Closed-form bounds for a benzenoid C₃₃H₁₉ radical of eight rings in the Hubbard model

The molecule is C₃₃H₁₉, with the SMILES [CH]1c2ccc3cc4ccc5ccc6ccccc6c5c4cc3c2-c2cccc3cccc1c23. Its 33 carbons, numbered in that order, have one π orbital each, and the 40 bonds are 1–2–…–33, 1–32, 2–23, 5–22, 7–20, 10–19, 13–18, 24–33 and 28–33. The Hamiltonian is H = −t Σ hᵢⱼ + U Σ nᵢ↑nᵢ↓, where hᵢⱼ = Σσ (c†ᵢσ cⱼσ + h.c.) hops along a bond. Here t = 1 and U = 1, so energies are in units of t.

We bracket E₀, the lowest energy of this finite lattice model with 33 π electrons, from the bond graph and its spectrum. Working figures are rounded, while bounds come from interval arithmetic.

Bounds are rounded outwards (lower ones down, upper ones up), and working figures to the nearest. Gaps and percentages come from the printed bounds.

The graph is bipartite, with the 17 atoms 1, 3, 5, 7, 9, 11, 13, 15, 17, 19, 21, 23, 25, 27, 29, 31 and 33 on one sublattice and 16 on the other, so by Lieb's theorem the ground state has spin 1/2. Its adjacency matrix A has one zero eigenvalue, and the others are ±x, where y = x² solves y¹⁶ − 40y¹⁵ + 719y¹⁴ − … + 5553 = 0. So x = 2.59373, 2.47936, 2.24285, 2.00372, 1.77289, 1.72211, 1.53289, 1.43235, 1.33393, 1.19852, 1.10843, 1, 0.95120, 0.75797, 0.66353 and 0.45372. Dropping the repulsion gives E₀ ≥ −2Σx ≥ −46.495.

Langer and Mattis's bound splits H − 8.25 by spin, into two copies of Tσ + 0.25Σsᵢ(nᵢσ − ½), where Tσ is one spin's hopping and sᵢ = 2nᵢ,−σ − 1 = ±1 is conserved. With s the diagonal matrix of those signs, each is at least −½tr√(A² + 0.0625 − 0.25(As + sA)). Changing sign on one sublattice reverses only the last term, so by concavity it can be dropped:
E₀ ≥ 8.25 − tr√(A² + 0.0625) ≈ 8.25 − 2(2.6058 + 2.4919 + 2.2567 + 2.0193 + 1.7904 + 1.7402 + 1.5531 + 1.4540 + 1.3572 + 1.2243 + 1.1363 + 1.0308 + 0.9835 + 0.7981 + 0.7091 + 0.5180) − 0.25 = −39.3374, and the certified bound is E₀ ≥ −39.338.

Counting closed walks avoids the eigenvalues. From tr A² = 80, Jensen's inequality gives E₀ ≥ 8.25 − 33√(80/33 + 0.0625) ≥ −43.790. The graph has 40 bonds, 61 two-bond paths, 94 three-bond paths, 14 three-armed stars and eight 6-cycles, so tr A⁴ = 2×40 + 4×61 = 324 and tr A⁶ = 2×40 + 12×61 + 6×94 + 12×14 + 12×8 = 1640. The Gauss rule with these moments of y = x² has nodes at the roots of 1073y² − 7050y + 6556, 1.1213 and 5.4491, with weights 23.0648 and 9.9352. It can only overestimate √(y + 0.0625), whose fourth derivative is negative, so E₀ ≥ −40.170, which recovers 81% of the 4.452 that Jensen lost.

For upper bounds, let the two spins fill the negative levels of −A with opposite staggered potentials ±Δ. At Δ = 0.05, with ω = √(x² + Δ²), each eigenvalue ±x contributes −x²/ω to the hopping energy and Δ/ω to the total staggered moment.

x | eigenvalues | ω | x²/ω | Δ/ω
2.59373 | 2 | 2.5942 | 2.5933 | 0.0193
2.47936 | 2 | 2.4799 | 2.4788 | 0.0202
2.24285 | 2 | 2.2434 | 2.2423 | 0.0223
2.00372 | 2 | 2.0043 | 2.0031 | 0.0249
1.77289 | 2 | 1.7736 | 1.7722 | 0.0282
1.72211 | 2 | 1.7228 | 1.7214 | 0.0290
1.53289 | 2 | 1.5337 | 1.5321 | 0.0326
1.43235 | 2 | 1.4332 | 1.4315 | 0.0349
1.33393 | 2 | 1.3349 | 1.3330 | 0.0375
1.19852 | 2 | 1.1996 | 1.1974 | 0.0417
1.10843 | 2 | 1.1096 | 1.1073 | 0.0451
1.00000 | 2 | 1.0012 | 0.9988 | 0.0499
0.95120 | 2 | 0.9525 | 0.9499 | 0.0525
0.75797 | 2 | 0.7596 | 0.7563 | 0.0658
0.66353 | 2 | 0.6654 | 0.6617 | 0.0751
0.45372 | 2 | 0.4565 | 0.4510 | 0.1095
0.00000 | 1 | 0.0500 | 0.0000 | 1.0000

The hopping energy is −46.4602, and the moment per atom is m = 0.07203. Each atom's double occupancy is (1 − mᵢ²)/4, and uneven moments only lower the total, so this spin-density wave's repulsion is at most 8.25(1 − m²) ≈ 8.2072, and E₀ ≤ −38.252. A self-consistent unrestricted determinant reaches −38.288, with |n↑ − n↓| = 0.25 (1), 0.21 (29, 31), 0.17 (27), 0.16 (25), 0.12 (23), 0.05 (21, 30), 0.04 (26, 32), 0.03 (2, 3, 24, 28), 0.02 (4, 5, 6, 7, 9), 0.01 (8, 19, 20, 22, 33), 0.004 (10), 0.003 (11, 12, 17), 0.002 (13, 15, 18) and 0.001 (14, 16) on the atoms in brackets.

A product of singlets puts the six-electron ground state on the hexagons {2, 3, 4, 5, 22, 23}, {7, 8, 9, 10, 19, 20}, {13, 14, 15, 16, 17, 18} and {24, 25, 26, 27, 28, 33} (at most −6.6011 each) and the two-electron one on 1–32, 11–12 and 30–31 (0.5 − √4.25 = −1.5616 each), and leaves one electron on each of atoms 6, 21 and 29. The other 13 bonds average to zero, so E₀ ≤ −31.089.

With the unrestricted determinant, −39.338 ≤ E₀ ≤ −38.288, a gap of 2.7% of that state's binding energy from separate atoms. The ground state is also a trial state at any other U′, with energy E₀ + (U′ − 1)D, where D = Σ⟨nᵢ↑nᵢ↓⟩. Langer and Mattis's bound is −46.495 at U′ = 0 and −31.327 at U′ = 2.5, so (−31.327 + 38.288)/1.5 ≤ D ≤ (−38.288 + 46.495)/1. The mean double occupancy D/33 therefore lies between 0.140 and 0.249.